Ground-state energy of a 1:1:1 mixture of point ions with Z = 3, 8 and 12 in 3 dimensions

Classical point ions of the species P, Q and R, with charges Z = 3, 8 and 12, fill space in the proportions 1:1:1. The pair energy is Z_i Z_j/r. A rigid background of charge density −1 neutralizes them, so a formula unit takes the volume 23. Bound E₀, the infimum of the energy per formula unit PQR over all periodic arrangements, with any cell.

Bounds are rounded outwards (lower ones down, upper ones up). Gaps and other differences come from the printed bounds.

Spread each charge over a ball of radius a. That can only lower the repulsions, and the smeared system's field energy is nonnegative. Undoing the self-energy and the change in the background's attraction leaves −3Z²/(5a) − 2πZa²/5 per particle (Onsager, Lieb and Narnhofer). With one radius for all, the best volume is ΣZ²/ΣZ = 217/23, so a = 1.311 and E₀ ≥ −148.99 (bounds use the unrounded a). It's better to let each cover just the background that it neutralizes, which gives −0.9Z²/a:
species | a | bound per particle | number
P | 0.89470 | −9.0534 | 1
Q | 1.2407 | −46.4254 | 1
R | 1.4202 | −91.2517 | 1
The sum is E₀ ≥ −146.731.

Neutral crystals can coexist as thick slabs, and their energies add. The table gives Ewald energies per particle. It has the pure crystals and the best compounds tried (overall or for this composition), whose free parameters are tuned within a range.
formula | structure type | if unmixed | change | value, at most
P | bcc | – | – | −9.01236
Q | bcc | – | – | −46.21538
R | bcc | – | – | −90.83892
QR | CsCl | −68.52715 | −0.0078 | −68.53492
PQR | half-Heusler | −48.68889 | 0.68 | −48.00890
P₂R | AlB₂ (c/a = 1.06) | −36.28788 | −0.084 | −36.37232
QR₂ | MoSi₂ (c/a = 3.23) | −75.96441 | −0.0036 | −75.96802
Q₂R | MgCu₂ | −61.08989 | −0.017 | −61.10651
Q₂R | MoSi₂ (c/a = 3.09) | −61.08989 | −0.00084 | −61.09073
P₅R | CaCu₅ (c/a = 0.72) | −22.65012 | −0.026 | −22.67646
P₁₃R | NaZn₁₃ | −14.85711 | −0.030 | −14.88694
The lowest combination with the right composition is (1/2) P₂R + (1/2) Q₂R, with E ≤ −146.218. Here P₂R is P6/mmm with a = 2.697 and c/a = 1.059, R at (0, 0, 0), P at (1/3, 2/3, 1/2). Here Q₂R is Fd-3m (origin choice 1) with a = 6.073, R at (0, 0, 0), Q at (5/8, 5/8, 5/8). This state is 0.513 above the better smearing bound. Overlaps account (from unrounded values) for 1.3% (P–P), 3.6% (P–R), 15.4% (Q–Q), 1.1% (Q–R) and 1.2% (R–R), and field energy for the rest.

More generally, replace each pair energy by a smooth h_ij(r) that is no larger. If the matrix of Fourier transforms ĥ_ij(k) is positive semidefinite, the sum of h over all pairs and self-pairs is a sum of squares over k, so keeping k = 0 alone gives E₀ ≥ [Σ n_i n_j ∫(h_ij − v_ij)/23 − Σ n_i h_ii(0)]/2, where n = 1, 1, 1 and v_ij is the true pair energy. A semidefinite program takes h_ij as a Gaussian-smoothed pair energy plus a polynomial in r² times a Gaussian, and interval arithmetic verifies it. Its dual is the relaxed optimum, a set of neighbour shells (uncertified, and counted only above 0.02 neighbours) that no crystal need have. The uniform balls aren't among these functions, which is why a low degree can do worse. The table has the nearest shell of the pairs with R. Gaps are relative to the size of the upper bound.
method | R around P | R around Q | R around R | lower bound | gap | seconds (per Gaussian width)
one radius | – | – | – | −148.99 | 1.9% | –
own radii | – | – | – | −146.731 | 0.35% | –
degree 3 | – | 0.82 at 2.51 | 14 at 2.65 | −147.069 | 0.58% | 0.4
degree 7 | 4.93 at 2.14 | 1.88 at 2.47 | 9.52 at 2.63 | −146.569 | 0.24% | 0.6
degree 15 | 5.07 at 2.13 | 6.3 at 2.46 | 5.42 at 2.64 | −146.499 | 0.19% | 1.1
degree 25 | 5.09 at 2.13 | 6.26 at 2.46 | 5.45 at 2.64 | −146.497 | 0.19% | 2.6
So −146.497 ≤ E₀ ≤ −146.218. For comparison, P₂R has 3 P around P at 1.56, 6 R around P at 2.11 and 6 R around R at 2.70; Q₂R has 6 Q around Q at 2.15, 6 R around Q at 2.52 and 4 R around R at 2.63.

Do the species mix? For one species with Z = 1 at density 1, the same method proves an energy ε of at least −1.448107 per particle. By scaling, a fully separated state, whatever its crystals, has E ≥ Σ n Z^(5/3) ε ≥ −146.459, and the pure crystals above give E ≤ −146.066. No trial state here is below −146.459, so the bounds only show that mixing saves at most 0.431 per formula unit.